A moment bootstrap for the spinless t–V model on the stacked kagome lattice at n = 1/3

Spinless fermions move on an infinite three-dimensional lattice with sites A, B and C in each cell. Each cell's bonds, with the far end's cell offset in brackets, are of two types:
  α: A–B, A–C, B–C, B–A(1,0,0), C–A(0,1,0), B–C(1,−1,0), with t = 1, V = 1.5
  β (between layers): A–A(0,0,1), B–B(0,0,1), C–C(0,0,1), with t = 0.5, V = 0.75
Each site has six bonds.

  H = Σ_bonds [−t T_ij + V n_i n_j],

with T_ij = c†_i c_j + h.c. and n_i = c†_i c_i. There are n = 1/3 fermions per site, or 1 per cell, and e is the ground-state energy per site. Which families of operators raise the lower bound on e most?

Bounds on e are rounded outwards (lower ones down, upper ones up), and a tiny safety margin can shift even round values. Gaps and percentages come from the rounded bounds.

For any operators O_a, the matrix ⟨O_a† O_b⟩ is positive semidefinite. The expectation values (moments) of a ground state averaged over the symmetries of H obey this. So the least energy of all symmetric moments that do, and that have the given density, is a lower bound, which a sum of squares certifies. Sites are named by position, so B100 is site B of cell (1,0,0). The equation of motion
  [c(A111), H] = −[c(B011) + c(C101) + c(B111) + c(C111)] − 0.5 [c(A110) + c(A112)] + 1.5 [n(B011) + n(C101) + n(B111) + n(C111)] c(A111) + 0.75 [n(A110) + n(A112)] c(A111)
suggests which O to try.

Positive density matrices on single bonds, kept throughout, give e ≥ −1.6667. At that optimum the amplitudes g = ⟨c†_i c_j⟩ around a site have Σg² = 6 × 0.3333² ≈ 0.667, above Pauli's limit ⟨n⟩(1 − ⟨n⟩) = 0.333 × 0.667 ≈ 0.222. Operators are taken from windows: those of radius 0 to 3, counted in bonds, around the site A000 hold 1, 7, 25 and 65 sites. Taking as O every c_i and c†_i in the largest window gives −0.8926. With windows of radius 0, 1, 2 and 3 this bound is −1.6667, −1.0001, −0.9202 and −0.8926.

Upper bounds come from trial states. Uncorrelated sites, filled at random, have energy 5/12. A Hartree–Fock state with about equal densities on all sites gives e ≤ −0.5841. Separate rods holding 16/27 of the bonds, in matrix-product states of bond dimension 50, give e ≤ −0.5453. A gap is the distance from a lower bound to −0.5841, relative to the energy 5/12 + 0.5841 ≈ 1.0008 gained over the uncorrelated sites.

Each round now tries every remaining family and keeps the best. One-site operators fill the window of radius 3, and the others that of radius 2, which has 42 bonds. Here a pair i, j is a bond; a triple i, j, k is any three connected sites; l is two bonds from i; ñ_i = n_i − ½. Adjoints are included. The 6-site ρ is the density matrix of the sites A000 B000 C000 A001 B001 C001. A ground state also has ⟨[H, O]⟩ = 0, which is tried for number-conserving O of low degree whose equation needs no new moments. Trials above a size limit were skipped. Each entry is the rise of the rounded lower bound, in percent of the distance 0.3085 from −0.8926 to the upper bound, and 0 stands for anything under 0.05.
family | new moments at first | round 1 | round 2 | round 3 | round 4
{n_i, c†_i c_j} | 275 | 38.7 | 3.4 | kept | kept
c_i c_j | 64 | 0 | 0 | 0 | 0
ñ_i c_j | 386 | 66.3 | kept | kept | kept
ñ_i ñ_j | 65 | 0 | 0 | 0.9 | kept
c_i c_j c_k | 580 | 0 | 0 | 0 | 0
c_i c_l | 260 | 0 | 0 | 0 | 0
ñ_i c_l | 1274 | 0 | not tried | not tried | not tried
6-site ρ | 61 | 5.2 | 0.6 | 0.5 | 0.2
⟨[H, O]⟩ = 0 | 0 | no equations | 0 | 0 | 0
Once {n_i, c†_i c_j} is in, the gain from ñ_i ñ_j grows from 0% to 0.9%. Most of what {n_i, c†_i c_j} offered in round 1 is also supplied by ñ_i c_j. Most of what 6-site ρ offered in round 1 is also supplied by ñ_i c_j.

In the ladder each row adds to those above it. The last columns are some uncertified means at one optimum. Sums and limits use their unrounded values.
added | moments | largest matrix | seconds for this solve alone | lower bound | gap | T_ij on α | n_i n_j on α | T_ij on β | n_i n_j on β | Σg² | Pauli's limit
bonds only | 5 | 2 | <0.1 | −1.6667 | 108% | 0.667 | 0.000 | 0.667 | 0.000 | 0.667 | 0.222
c_i | 63 | 65 | 0.1 | −0.8926 | 31% | 0.420 | 0.000 | 0.107 | 0.000 | 0.182 | 0.222
ñ_i c_j | 449 | 149 | 2 | −0.6882 | 10% | 0.398 | 0.038 | 0.095 | 0.055 | 0.163 | 0.222
{n_i, c†_i c_j} | 710 | 150 | 3 | −0.6776 | 9.3% | 0.400 | 0.042 | 0.103 | 0.064 | 0.165 | 0.222
ñ_i ñ_j | 948 | 192 | 3 | −0.6747 | 9.1% | 0.402 | 0.043 | 0.105 | 0.070 | 0.167 | 0.222
6-site ρ | 979 | 192 | 4 | −0.6741 | 9.0% | 0.402 | 0.043 | 0.105 | 0.071 | 0.167 | 0.222

From the bound −0.6741 after round 4, leaving out c_i costs 0.1178; ñ_i c_j costs 0.0720; {n_i, c†_i c_j} costs 0.0122; ñ_i ñ_j costs 0.0020; 6-site ρ costs 0.0006.

The gap 0.0900 of the best bound splits among the terms of H by the difference of their uncertified means:
term | coefficient per site | mean in the bound | in the best trial state | part of the gap
T_ij on α bonds | −2 | 0.40227 | 0.42293 | −0.0413
n_i n_j on α bonds | 3 | 0.04320 | 0.06639 | 0.0696
T_ij on β bonds | −0.5 | 0.10477 | 0.04104 | 0.0319
n_i n_j on β bonds | 0.75 | 0.07102 | 0.11069 | 0.0298

Result: −0.6741 ≤ e ≤ −0.5841, a gap of 9.0%.